Temple's bound for LiHe₂H₃⁹⁺ as a piece of the square lattice

Nuclei 1–6, of charges 2, 1, 1, 3, 1, 2, are fixed in the xy plane at (0,0), (0,1), (0,2), (1,1), (1,2) and (2,2), in units of 1.2. An electron in ℝ³, at distances r₁, …, r₆ from them, has H = −½Δ − 2/r₁ − 1/r₂ − 1/r₃ − 3/r₄ − 1/r₅ − 2/r₆ in atomic units. We enclose its ground energy E from a trial function's mean ⟨H⟩ and variance σ².

Bounds are rounded outwards (lower ones down, upper ones up), and gaps come from the printed numbers. Each basis's ⟨H⟩ and Eckart's numerator are rounded up, and ρ and Eckart's denominator down.

The point group C₂v makes the sites within {1,6} and {2,5} equivalent. The distances, which the sums use unrounded, are
site | to 1 | to 2 | to 3 | to 4 | to 5 | to 6 | others' charge/distance, summed | ⟨H⟩ in its 1s orbital
1 | 0 | 1.2 | 2.4 | 1.70 | 2.68 | 3.39 | 3.98 | −5.95
2 | 1.2 | 0 | 1.2 | 1.2 | 1.70 | 2.68 | 6.33 | −5.77
3 | 2.4 | 1.2 | 0 | 1.70 | 1.2 | 2.4 | 5.10 | −5.06
4 | 1.70 | 1.2 | 1.70 | 0 | 1.2 | 1.70 | 4.61 | −9.11

The ground state has no node, so the group leaves it unchanged, and all trial functions below are invariant too. If ρ is at most the next level of that symmetry, then ⟨(H−E)(H−ρ)⟩ ≥ 0, so E ≥ ⟨H⟩ − σ²/(ρ − ⟨H⟩) once ⟨H⟩ < ρ. Birman–Schwinger with N Sturmian shells on each of the 6 sites and a bounded tail certifies these floors under the first three such levels:
N | lowest | second | third | time
2 | −14.3 | −11.0 | −8.55 | 20 ms
4 | −10.2 | −7.13 | −6.34 | 20 ms
6 | −9.48 | −6.47 | −5.91 | 60 ms
8 | −9.31 | −6.33 | −5.81 | 0.1 s
12 | −9.22 | −6.28 | −5.76 | 1.5 s
13 | −9.206 | −6.266 | −5.755 | 2.8 s
So take ρ = −6.27.

As a first trial function u, add up
3e^(−r₄²) + 10e^(−8r₄²).
With T = −½Δ and V = T − H, normalized u has ⟨T⟩ = 4.23, ⟨V⟩ = 13.06, ‖Tu‖² = 59.3, 2⟨Tu,Vu⟩ = 185.7 and ⟨V²⟩ = 232.3. So ⟨H⟩ is in [−8.84, −8.83] and σ² = ‖Hu‖² − ⟨H⟩² ≈ 59.3 − 185.7 + 232.3 − 78.1, from unrounded integrals, is at most 28.0, which gives E ≥ −8.84 − 28.0/2.56 ≥ −19.8.

Now give each site Gaussians with exponents 0.2×2.5ʲ, j = 0–31 for s, 1–10 for p, 1–6 for d and 2–4 for f, and keep their combinations of that symmetry; the interval integrals take 10 s. Temple uses the Ritz vector, and Lehmann's bound is Temple's maximized over the basis, which grows in j or in angular momentum, whichever gives the smaller σ². The split is the percentage of σ² within 0.04 of a site, from 0.04 to 0.4, and beyond 0.4 (uncertified).
basis | size | ⟨H⟩ | σ² ≤ | split | Temple | Lehmann | its gap/(−E)
s, j≤3 | 16 | −8.715 | 19.7 | 37/54/9 | −16.78 | −12.08 | 37%
s, j≤6 | 28 | −9.128 | 15.1 | 86/13/1 | −14.42 | −11.02 | 21%
s, j≤10 | 44 | −9.141 | 3.18 | 93/2/5 | −10.25 | −9.89 | 8.2%
s, j≤15 | 64 | −9.141 | 0.509 | 62/7/31 | −9.32 | −9.31 | 1.8%
s, j≤20 | 84 | −9.1416 | 0.227 | 14/16/70 | −9.221 | −9.202 | 0.66%
sp, j≤20 | 144 | −9.1673 | 0.0589 | 56/8/36 | −9.188 | −9.186 | 0.20%
sp, j≤25 | 164 | −9.16738 | 0.0303 | 15/15/70 | −9.1779 | −9.1756 | 0.090%
spd, j≤25 | 224 | −9.16897 | 0.00534 | 61/8/31 | −9.1709 | −9.1706 | 0.018%
spd, j≤31 | 248 | −9.168974 | 0.00240 | 14/17/69 | −9.16981 | −9.16958 | 0.0066%
spdf, j≤31 | 284 | −9.169029 | 0.000738 | 33/14/53 | −9.16929 | −9.16924 | 0.0023%
In the last row Temple's bound is 0.000738/2.90 ≈ 0.00025 under ⟨H⟩, and beats the Sturmian floor −9.206.

Raising the top exponent from 1907 to 186265 divides σ² by 6.2 and lifts Temple's bound by 0.93, while the unrounded ⟨H⟩ moves by 6×10⁻⁵. A missing cusp costs variance in proportion to (charge × ψ)² at the site. The best ψ has |ψ| = 0.074 at {1,6}, |ψ| = 0.18 at {2,5}, |ψ| = 0.046 at {3} and |ψ| = 2.9 at {4}, which, counting every site, predicts shares of <1%, <1%, <1% and 100%; within 0.04 of the sites, the row s, j≤10 has <1%, <1%, <1% and 100%. In the row s, j≤6, Lehmann's vector cuts Temple's error, measured from −9.169029, 2.8-fold although only 44% of it is the wanted state; 52% is the last row's second Ritz state, at −6.24.

Leaving out some of the 284 functions moves the two unrounded bounds as follows:
left out | ⟨H⟩ rises by | Lehmann falls by
j>10 | 5.8×10⁻⁵ | 0.32
exponents up to 0.5 | 0.00017 | 0.00035
p | 0.0027 | 0.0068
d | 0.0010 | 0.0040
f | 5.5×10⁻⁵ | 0.00034
those on {1,6} | 0.00082 | 0.00072
those on {2,5} | 0.0024 | 0.0041
those on {3} | 6.2×10⁻⁵ | 0.00029
those on {4} | 0.85 | 0.38

The second level's floor from N = 2, −11.0, is under E itself and can't serve as ρ. With ρ = −7.13 from N = 4, Temple's last gap would be 0.00036 in place of 0.00025. Lehmann's method with two levels under ρ = −5.76 gives E ≥ −9.16921. Its floor for the second level of this symmetry, with the second Ritz value, puts that level in [−6.24379, −6.24323], which is [2.92523, 2.92598] above E. By Eckart's inequality, at most (⟨H⟩ − E)/(ρ − E) ≤ 0.00019/2.89 ≤ 6.6×10⁻⁵ of the last Ritz vector's squared norm lies outside the true state. Altogether −9.16921 ≤ E ≤ −9.169029.